Exact dimer ground states of a spin-(3/2, 3/2, 1) chain with one dimer and a lone spin per cell

Each cell n ∈ ℤ has spins aₙ, bₙ and cₙ of lengths 3/2, 3/2 and 1 (ħ = 1), in that order. With Tₙ = aₙ + bₙ,

H = D + λV, D = Σₙ 0.5 Tₙ², V = Σₙ [bₙ·Tₙ₊₁ + cₙ·Tₙ₊₁ + cₙ·Tₙ + aₙ₊₁·Tₙ].

Singlets on these dimers have energy 0. Bracket the range −λ₋ ≤ λ ≤ λ₊ in which no state is lower.

Bounds are rounded outwards (lower ones down, upper ones up), but values after ≈ are rounded to the nearest. Percentages come from the printed bounds.

If C is a spin, or a sum of spins, outside a dimer of total spin T, and has length at most ℓ, then −r T²/2 ≤ C·T ≤ ℓ T²/2, with r = 1 for ℓ = ½ and ℓ + 1 otherwise, the triplet being the worst case. H ≥ 0 as long as each dimer's term in D pays for its terms in λV.

For λ > 0, the terms of V, grouped by dimer, obey (bₙ₋₁ + cₙ₋₁ + cₙ + aₙ₊₁)·Tₙ ≥ −6 Tₙ²/2, so λ₊ ≥ 1/6.

Any state with ⟨λV⟩ < 0 wins once |λ| > ⟨D⟩/|⟨V⟩|. Trial states that gained little or nothing are left out. As a product state that repeats every two cells, couple b₁ + c₂ (spin 5/2) with a₂ to total spin 1, pointing down, so that ⟨b₁·a₂⟩ = −63/20, ⟨a₂·c₂⟩ = −21/10, ⟨bᶻ₁⟩ = −21/20, ⟨cᶻ₂⟩ = −7/10 and ⟨aᶻ₂⟩ = 3/4; couple c₁ + a₃ (spin 5/2) with b₂ to total spin 1, pointing up, so that ⟨c₁·b₂⟩ = −21/10, ⟨b₂·a₃⟩ = −63/20, ⟨cᶻ₁⟩ = 7/10, ⟨aᶻ₃⟩ = 21/20 and ⟨bᶻ₂⟩ = −3/4. Per cell this has ⟨D⟩ = 1167/400 and ⟨V⟩ = −63/10, so λ₊ ≤ 389/840 ≈ 0.4631. The best state of a finite run, with singlets and unpolarized lone spins elsewhere, gives λ₊ ≤ 1/3 on c₁…c₂ (total spin 1), 0.2940 on a₁…b₂ (0), 0.2587 on a₁…c₂ (1) and 0.2420 on c₁…c₃ (2). Matrix-product states of bond dimension χ give λ₊ ≤ 0.9135/3.7902 ≤ 0.2411 (χ = 4), 0.6664/3.0598 ≤ 0.2178 (χ = 8), 0.2492/1.2081 ≤ 0.2063 (χ = 16) and 0.2170/1.0628 ≤ 0.2042 (χ = 32). Sharing each term among its copies in a cluster, equally or optimally, gives these lower bounds on λ₊:

best cluster tried of each length | equal shares | optimized | short of 0.2042 by | time
a₁…b₂ | 0.1469 | 0.1469 | 28% | 0.06 s
b₁…a₃ | 0.166 | 0.166 | 19% | 0.1 s
a₁…a₃ | 0.139 | 0.172 | 16% | 3 s

So 0.172 ≤ λ₊ ≤ 0.2042. The lower bound comes from the row a₁…a₃, and the upper from the state with χ = 32, by separate certificates that are not printed.

For λ < 0, the terms of −V, grouped by dimer, obey −(bₙ₋₁ + cₙ₋₁ + cₙ + aₙ₊₁)·Tₙ ≥ −5 Tₙ²/2, so λ₋ ≥ 1/5. H is also the sum of the translates of

0.25 T₁² + 0.25 T₂² + λ[b₁·T₂ + c₁·T₂ + c₁·T₁ + a₂·T₁],

which on a₁…b₂ first turns negative at |λ| = 0.2281 for total spin 2, 0.2576 for 3, 0.3000 for 4 and 0.3345 for 5 (and no sooner for any other), so λ₋ ≥ 0.228.

As a product state that repeats every cell, point a₁, b₁, c₁ up. Per cell this has ⟨D⟩ = 6 and ⟨V⟩ = 15, so λ₋ ≤ 2/5. Finite runs give λ₋ ≤ 0.3597 on a₁…c₂ (total spin 3) and 0.3210 on c₁…c₃ (4). Matrix-product states give λ₋ ≤ 1.1476/4.1874 ≤ 0.2741 (χ = 8), 0.6335/2.4646 ≤ 0.2571 (χ = 16) and 0.6064/2.3767 ≤ 0.2552 (χ = 32). Optimally weighted clusters of up to 7 spins add nothing visible to 0.228. So 0.228 ≤ λ₋ ≤ 0.2552. The upper bound comes from the state with χ = 32, by a separate certificate that is not printed.